Ground-state conditions on ⟨Z⟩ for the mixed-field Ising antiferromagnet on a 1/2-depleted body-centred cubic lattice, g = 1, h = 2.5

Spins 1/2 with Pauli matrices X, Y, Z sit on an infinite body-centred cubic lattice with 1/2 of its sites removed. Its 3D cell has four sites (A1 to A4), and A2(−1,0,0) is A2 shifted by (−1,0,0) cells. Each cell's eight bonds are equivalent, with J = 1: A1–A2, A1–A2(−1,0,0), A1–A4, A1–A4(−1,−1,−1), A2–A3, A2–A3(0,−1,0), A3–A4, A3–A4(0,0,−1).
H = Σ J ZᵢZⱼ − h Σ Xᵢ − g Σ Zᵢ counts each bond once, with g = 1 and h = 2.5. Bound m, the mean of ⟨Z⟩ over the sites, from both sides, for every periodic state that has the least energy per site, e.

Bounds and ranges are rounded outwards (lower ends down, upper ends up). Widths and percentages come from the printed numbers.

Let z be the mean of ⟨ZZ⟩ over the bonds, x that of ⟨X⟩ over the sites and m that of ⟨Z⟩ over the sites. Then e = 2z − 2.5 x − m. A ground state is stationary, ⟨[H, O]⟩ = 0 for any local O. It is also stable, ⟨P†[H, P]⟩ ≥ 0, as no local operator P can lower its energy (Bratteli–Kishimoto–Robinson). Both conditions are linear in the state, so they survive averaging over symmetries.

Call A1 site 0 and its neighbours A2, A4, A2(−1,0,0), A4(−1,−1,−1) sites 1 to 4. Then
  [H, Z₀]/2i = 2.5 Y₀
  [H, Y₀]/2i = X₀ − 2.5 Z₀ − X₀Z₁ − X₀Z₂ − X₀Z₃ − X₀Z₄
For P = aZ₀ + ibY₀, stability reads a²(2.5 x) + 2ab(2.5) + b²(m + 2.5 x − 4z) ≥ 0 for all real a and b. In particular a = ±b gives 5x + m − 4z + 5 ≥ 0 and 5x + m − 4z − 5 ≥ 0.
Stationarity of Y₀Z₁, with equivalent strings merged, is
  −x + ⟨X₀Z₁⟩ + 2.5 ⟨Y₀Y₁⟩ − 2.5 z − ⟨X₀Z₁Z₂⟩ − ⟨X₀Z₁Z₃⟩ − ⟨X₀Z₁Z₄⟩ = 0.

Any state bounds e from above. These repeat a unit along the given cell vectors, perhaps with commuting or disjoint gates on top, so that interval arithmetic can evaluate them on the infinite lattice.
optimized unit | repeated by | e ≤
four unentangled spins | (1,0,0) (0,1,0) (0,0,1) | −2.8175
four spins with 8 commuting gates exp(−iθSᶻSᶻ), one a bond, in local axes | (1,0,0) (0,1,0) (0,0,1) | −2.8464
one 16-site cluster | (1,2,1) (1,1,−1) (1,0,1) | −2.8356
one 16-site cluster joined by three 4-site gates | (1,2,1) (1,1,−1) (1,0,1) | −2.8494

The matrix ⟨P†Q⟩ over any list of operators is positive semidefinite in every state. A ground state averaged over symmetries keeps its energy, so entries can be equated under translations and 16 point operations, and many vanish or coincide by spin symmetries and time reversal. Optimizing over the remaining entries, or moments, is a semidefinite program, whose dual certificate is verified in interval arithmetic. The list is centred on A1, with 1 included, and reach is the sum of an operator's sites' distances from the centre, in bonds. This positivity uses X, Y, Z to reach 2 (45); H's own bond strings to reach 3 (16); other Pauli strings on bonds to reach 1 (32); products of spins two steps apart to reach 2 (144). Stability uses X, Y, Z to reach 1 (15); bond strings to reach 1 (36). The equations come from those short products O of two listed operators whose commutator needs no new moment. Each row minimizes and maximizes m, and also e where no trial energy is assumed.
row | constraints | moments | equations | m | width, of the possible 2 | e | seconds for m
1 | positivity, and e at most the unentangled state's | 1163 | 0 | −0.014 to 0.202 | 11% | ≥ −2.8746 | 4
2 | positivity, and e at most the best trial state's | 1163 | 0 | 0.019 to 0.162 | 7.2% | ≥ −2.8746 | 4
3 | positivity and stationarity, with no trial state | 1163 | 41 | −0.867 to 0.490 | 68% | −2.8739 to 3.6235 | 3
4 | row 3, and stability for P on one site | 1163 | 41 | 0.067 to 0.154 | 4.4% | −2.8739 to −2.5884 | 4
5 | row 3, and stability for sums of one-site operators | 1163 | 41 | 0.071 to 0.139 | 3.4% | −2.8739 to −2.6963 | 6
6 | row 5, with bond strings in those sums | 1163 | 41 | 0.080 to 0.133 | 2.7% | −2.8739 to −2.7493 | 6
7 | row 6 without stationarity | 1163 | 0 | 0.079 to 0.135 | 2.8% | −2.8745 to −2.7446 | 5
8 | row 6, and e at most the best trial state's | 1163 | 41 | 0.080 to 0.103 | 1.2% | ≥ −2.8739 | 5
9 | row 8 with longer lists | 1865 | 178 | 0.081 to 0.101 | 1.0% | ≥ −2.8685 | 27

Row 9 takes three-spin products to reach 2 (162) for positivity and X, Y, Z to reach 2 (45) for stability. The trial energy alone (row 2) leaves a window of 0.143, stability and stationarity alone (row 6) leave 0.053, and together (row 8) they leave 0.023. With no wavefunction at all, the conditions prove e ≤ −2.7493, which is weaker than even the unentangled state.

The rows' certificates aren't printed. Row 9 gives the best lower bound on e, and a trial state the best upper one. So −2.8685 ≤ e ≤ −2.8494, which is 0.0319 to 0.0510 below the unentangled state's −2.8175. Diagonalizing 16 sites with periods (1,1,2) (1,1,0) (1,−1,0) gives an uncertified −2.8645.
The result is 0.081 ≤ m ≤ 0.101, from row 9. The unentangled state has 0.075, which is ruled out, and the best trial state has 0.083. Row 8 also bounds other symmetry-averaged means:
mean | proved range
z | −0.526 to −0.373
x | 0.689 to 0.800
ZZ on A1–A3 (2 steps apart) | 0.330 to 0.513
ZZ on A1–A3(−1,0,0) (2 steps apart) | 0.308 to 0.509
ZZ on A1–A2(0,1,0) (3 steps apart) | −0.504 to −0.273
ZZ on A1–A2(0,0,1) (3 steps apart) | −0.525 to −0.208

At other fields, row 6 needs no trial state to give:
h | m | e | width of e's range, relative to its lower end
1 | 0.016 to 0.199 | −2.1342 to −1.3688 | 36%
1.5 | 0.034 to 0.158 | −2.3048 to −1.8227 | 21%
2 | 0.056 to 0.141 | −2.5499 to −2.2822 | 10%
3 | 0.101 to 0.127 | −3.2743 to −3.2229 | 1.6%
3.5 | 0.112 to 0.121 | −3.7241 to −3.7020 | 0.59%
4.5 | 0.107 to 0.110 | −4.6732 to −4.6666 | 0.14%